Anticommutation bounds for Ising bonds with mixed axes in a field on a 10-site fragment of the face-centred cubic lattice

With Pauli matrices X, Y, Z on 10 sites, H is the sum of
−XᵢXⱼ on i–j = 1–7, 3–4, 4–5, 4–10, 6–7, 7–8
−2ZᵢZⱼ on i–j = 1–2, 2–6, 3–8, 5–9, 9–10
−3YᵢYⱼ on i–j = 1–6, 2–3, 2–7, 2–8, 3–9, 4–9, 5–10, 8–9
−2Zᵢ on every site
Bound its lowest eigenvalue E₀.

Bounds, including those on the stars' eigenvalues, are rounded outwards (lower ones down, upper ones up). Percentages come from the printed bounds.

The 29 terms alone give E₀ ≥ −6×1 − 15×2 − 8×3 = −60. If strings P anticommute in pairs, (Σ cP)² = Σ c². Split H into such groups, and add up their minima:
  −X₁X₇ − 2Z₁Z₂ − 3Y₂Y₇ ≥ −√14
  −X₃X₄ − 3Y₂Y₃ − 2Z₃ ≥ −√14
  −X₄X₅ − 3Y₄Y₉ − 2Z₄ ≥ −√14
  −X₄X₁₀ − 2Z₉Z₁₀ − 3Y₅Y₁₀ ≥ −√14
  −X₆X₇ − 2Z₂Z₆ − 3Y₁Y₆ ≥ −√14
  −X₇X₈ − 3Y₂Y₈ − 2Z₈ ≥ −√14
  −2Z₃Z₈ − 3Y₈Y₉ ≥ −√13
  −2Z₅Z₉ − 3Y₃Y₉ ≥ −√13
  the 7 terms left, one by one, ≥ −14
So E₀ ≥ −6×√14 − 2×√13 − 7×2 ≥ −43.662.

Halving some terms between two groups does better:
  −0.5X₁X₇ − 1.5Y₁Y₆ − 2Z₁ ≥ −√6.5
  −0.5X₁X₇ − 1.5Y₂Y₇ − 2Z₇ ≥ −√6.5
  −X₃X₄ − 3Y₂Y₃ − 2Z₃ ≥ −√14
  −0.5X₄X₅ − 1.5Y₄Y₉ − 2Z₄ ≥ −√6.5
  −0.5X₄X₅ − 1.5Y₅Y₁₀ − 2Z₅ ≥ −√6.5
  −0.5X₄X₁₀ − 2Z₉Z₁₀ − 1.5Y₄Y₉ ≥ −√6.5
  −0.5X₄X₁₀ − 1.5Y₅Y₁₀ − 2Z₁₀ ≥ −√6.5
  −0.5X₆X₇ − 2Z₂Z₆ − 1.5Y₂Y₇ ≥ −√6.5
  −0.5X₆X₇ − 1.5Y₁Y₆ − 2Z₆ ≥ −√6.5
  −0.5X₇X₈ − 2Z₃Z₈ − 1.5Y₈Y₉ ≥ −√6.5
  −0.5X₇X₈ − 1.5Y₈Y₉ − 2Z₈ ≥ −√6.5
  −2Z₁Z₂ − 1.5Y₂Y₈ ≥ −2.5
  −2Z₅Z₉ − 1.5Y₃Y₉ ≥ −2.5
  −1.5Y₂Y₈ − 2Z₂ ≥ −2.5
  −1.5Y₃Y₉ − 2Z₉ ≥ −2.5
So E₀ ≥ −10×√6.5 − √14 − 4×2.5 ≥ −39.237.

Or split H into stars, each with the field on a site and half of each of its bonds. Their lowest eigenvalues are at least −3.392 for {1,5,6,10}, −6.021 for {2,9}, −4.273 for {3,8} and −2.916 for {4,7}, so E₀ ≥ −39.988.

From above, take a stabilizer state with Z₁ = Z₂ = Z₃ = Z₄ = Z₅ = Z₆ = Z₇ = Z₈ = Z₉ = Z₁₀ = +1. Then Z₁Z₂ = Z₁·Z₂ = +1, Z₂Z₆ = Z₂·Z₆ = +1, Z₃Z₈ = Z₃·Z₈ = +1, Z₅Z₉ = Z₅·Z₉ = +1 and Z₉Z₁₀ = Z₉·Z₁₀ = +1. The other 14 terms average 0, as each anticommutes with one of these (X₁X₇ with Z₁, X₃X₄ with Z₃, X₄X₅ with Z₄, X₄X₁₀ with Z₄, X₆X₇ with Z₆, X₇X₈ with Z₇, Y₁Y₆ with Z₁, Y₂Y₃ with Z₂, …). So E₀ ≤ −15×2 = −30.

Diagonalization certifies −35.22684 ≤ E₀ ≤ −35.22683. Relative to that upper bound, the groups are 11% off, the stars 14% and the stabilizer state 15%. A moment bound minimizes ⟨H⟩ requiring only ⟨O†O⟩ ≥ 0, for O in the span of 1 and:
  the 30 single Paulis (55 moments after symmetry): E₀ ≥ −41.457, 18% off
  the 29 terms, knowing only which anticommute (Lovász): E₀ ≥ −39.025, 11% off
  the terms, with their true products (119 moments): E₀ ≥ −38.263, 8.6% off
  + all strings on a site or bond (899 moments, 1 s): E₀ ≥ −35.261, 0.097% off
  + products of touching terms (1179 moments, 2 s): E₀ ≥ −35.239, 0.035% off
  + products of any two terms (3300 moments, 54 s): E₀ ≥ −35.2269, <0.001% off

Uncertified means of each type of term:
term | Lovász | last relaxation | a ground state
XX | 0.197 | 0.097 | 0.097
ZZ | 0.765 | 0.679 | 0.679
YY | 0.615 | 0.487 | 0.487
Z | 0.771 | 0.808 | 0.808